Bounds from closed walks for the Falicov–Kimball model on the square lattice at n = 1

Spin-½ electrons move on an infinite two-dimensional lattice. The bond vectors, in the lattice basis, are (1,0), (0,1). Each site has four bonds.

  H = −Σ_bonds t↑ T↑_ij + Σ_sites U d_i,

with T↑_ij = c†_i↑ c_j↑ + h.c., n_i = n_i↑ + n_i↓ and d_i = n_i↑ n_i↓. Here t↑ = 1 and U = 5. There is n = 1 electron per site, with any magnetization, and e is the ground-state energy per site. What do closed walks prove about e and ⟨d⟩?

Bounds are rounded outwards (lower ones down, upper ones up). Gaps come from the printed bounds.

The Langer–Mattis bound. The lattice is bipartite, so averaging over particle–hole conjugation makes every ⟨n_iσ⟩ = ½. Then b_iσ = (2n_i,−σ − 1)c_iσ has {b, b†} = 1 and ⟨{c, b†}⟩ = 0, so c and b obey Pauli's principle as two orbitals would. Since d = (c†b + b†c)/4 + n_σ/2, H is quadratic in them apart from U/4 per site, and a level ε of the spin-up hopping matrix gives the block [[ε, 1.25], [1.25, 0]] for spin up, which takes all of U. Filling the negative levels gives
  e ≥ 1.25 − avg √(0.25ε² + 1.5625),
where avg is the mean over that matrix's spectrum. Freezing the down spins on either sublattice, with equal probability, puts the up spins in a staggered potential ±2.5, so
  e ≤ 1.25 − avg √(0.25ε² + 1.5625). The two expressions agree, so this is the exact energy.

The band is ε = −2 cos k₁ − 2 cos k₂. Let w count the walks of j steps to each site. Then Σw², averaged over the start, is M_2j = avg ε^2j.
  From the origin, by j:
    1: 1 on (−1,0), (0,−1), (0,1), (1,0). Σw² = 4.
    2: 4 on (0,0); 2 on (−1,−1), (−1,1), (1,−1), (1,1); 1 on (−2,0), (0,−2), (0,2), (2,0). Σw² = 36.
    3: 9 on (−1,0), (0,−1), (0,1), (1,0); 3 on (−2,−1), (−2,1), (−1,−2), (−1,2), (1,−2), (1,2), (2,−1), (2,1); 1 on (−3,0), (0,−3), (0,3), (3,0). Σw² = 400.
    4: 36 on (0,0); 24 on 4 sites; 16 on 4 sites; 6 on 4 sites; 4 on 8 sites; 1 on 4 sites. Σw² = 4900.
    5: 100 on 4 sites; 50 on 8 sites; 25 on 4 sites; 10 on 8 sites; 5 on 8 sites; 1 on 4 sites. Σw² = 63504.
    6: 400 on (0,0); 300 on 4 sites; 225 on 4 sites; 120 on 4 sites; 90 on 8 sites; 36 on 4 sites; 20 on 4 sites; 15 on 8 sites; 6 on 8 sites; 1 on 4 sites. Σw² = 853776.
So M_2 = 4, M_4 = 36, M_6 = 400, M_8 = 4900, M_10 = 63504 and M_12 = 853776.

In x = ε², the square root has negative even derivatives and positive odd ones. So Gauss's quadrature overestimates its mean, and Radau's, with an extra node at x = 0, underestimates it.
  One Gauss node, at M_2: e ≥ 1.25 − √(0.25 × 4 + 1.5625) ≥ −0.3508.
  One Radau node, at M_4/M_2 = 9 with weight M_2²/M_4 = 4/9: 1.25 − (5/9) × 1.25 − (4/9)√(0.25 × 9 + 1.5625) gives e ≤ −0.3122.
More nodes are zeros of the orthogonal polynomials P_(j+1) = εP_j − a_j P_(j−1), with a_j = 4, 5, 3.8, 409/95, 30095/7771, ≈4.1692. Numbers marked ≈ are rounded from exact fractions, which the later steps use. An equation with ≈ has rounded coefficients, and the nodes solve the exact one. Each sum is of weight × square root, and its bound is certified from unrounded values.
  Gauss, to M_6: 5x² − 64x + 76 = 0 at 1.32457 and 11.47543; 0.73643 × 1.37610 + 0.26357 × 2.10508 ≈ 1.56824, so e ≥ −0.3183.
  Radau, to M_8: 19x² − 325x + 1025 = 0 at 4.17084 and 12.93443; 0.39903 × 1.25000 + 0.43056 × 1.61407 + 0.17041 × 2.19000 ≈ 1.56694, so e ≤ −0.3169.
  Gauss, to M_10: 409x³ − 8580x² + 42339x − 24076 = 0 at 0.65216, 6.55429 and 13.77155; 0.58063 × 1.31360 + 0.29846 × 1.78915 + 0.12091 × 2.23727 ≈ 1.56721, so e ≥ −0.3173.
  Radau, to M_12: x³ − 25.147x² + 174.83x − 283.78 ≈ 0 at 2.33397, 8.48728 and 14.32596; 0.31625 × 1.25000 + 0.37786 × 1.46492 + 0.21649 × 1.91946 + 0.08940 × 2.26804 ≈ 1.56715, so e ≤ −0.3171.
Walks of 16, 24 or 32 steps give −0.31717 ≤ e ≤ −0.31716, in <0.1 s.

Anderson's bound instead spreads one cell of H − μN over equivalent terms of an operator h on the sites 01 02 10 11 12 21, numbered from 1, and takes its lowest level over all particle numbers. Sites are named by position, so 10 is the site at (1,0). The best weights, at μ = 2.5, round to
  h = −(T↑_14 + T↑_45)/2 − (T↑_34 + T↑_46)/2 + 5 d_4 − 2.5 n_4.
With 0, 1, 2, … electrons the lowest levels are about 0.00, −2.851, −2.851, −2.851, −2.851, −2.851, −2.851, −2.851, −2.851, −2.851, −2.851, −2.851, 0.00. The proved minimum gives e ≥ −2.85079 + 2.5 = −0.35079.
Below, U varies, and the best bounds' gap is relative to |upper bound|.
U | Langer–Mattis | cluster | upper bound | gap
1.25 | −0.59670 | −0.73520 | −0.59655 | 0.025%
2.5 | −0.46750 | −0.55425 | −0.46749 | last digit
5 | −0.31717 | −0.35079 | −0.31716 | last digit
10 | −0.18510 | −0.19259 | −0.18509 | last digit
20 | −0.09787 | −0.09902 | −0.09786 | last digit
The cluster is better in no row.

Thus, at U = 5, −0.31717 ≤ e ≤ −0.31716. The lower bound comes from walks of 32 steps, by a separate certificate that is not shown. Since e is concave in U with slope ⟨d⟩, the chord to U = 10 gives ⟨d⟩ ≥ (−0.18510 + 0.31716)/5 ≥ 0.026, and that to U = 2.5 gives ⟨d⟩ ≤ (−0.31716 + 0.46750)/2.5 ≤ 0.061. Uncertified, the exact formula's slope is 0.043, and a mean-field state with about the energy of the upper bound has 0.043.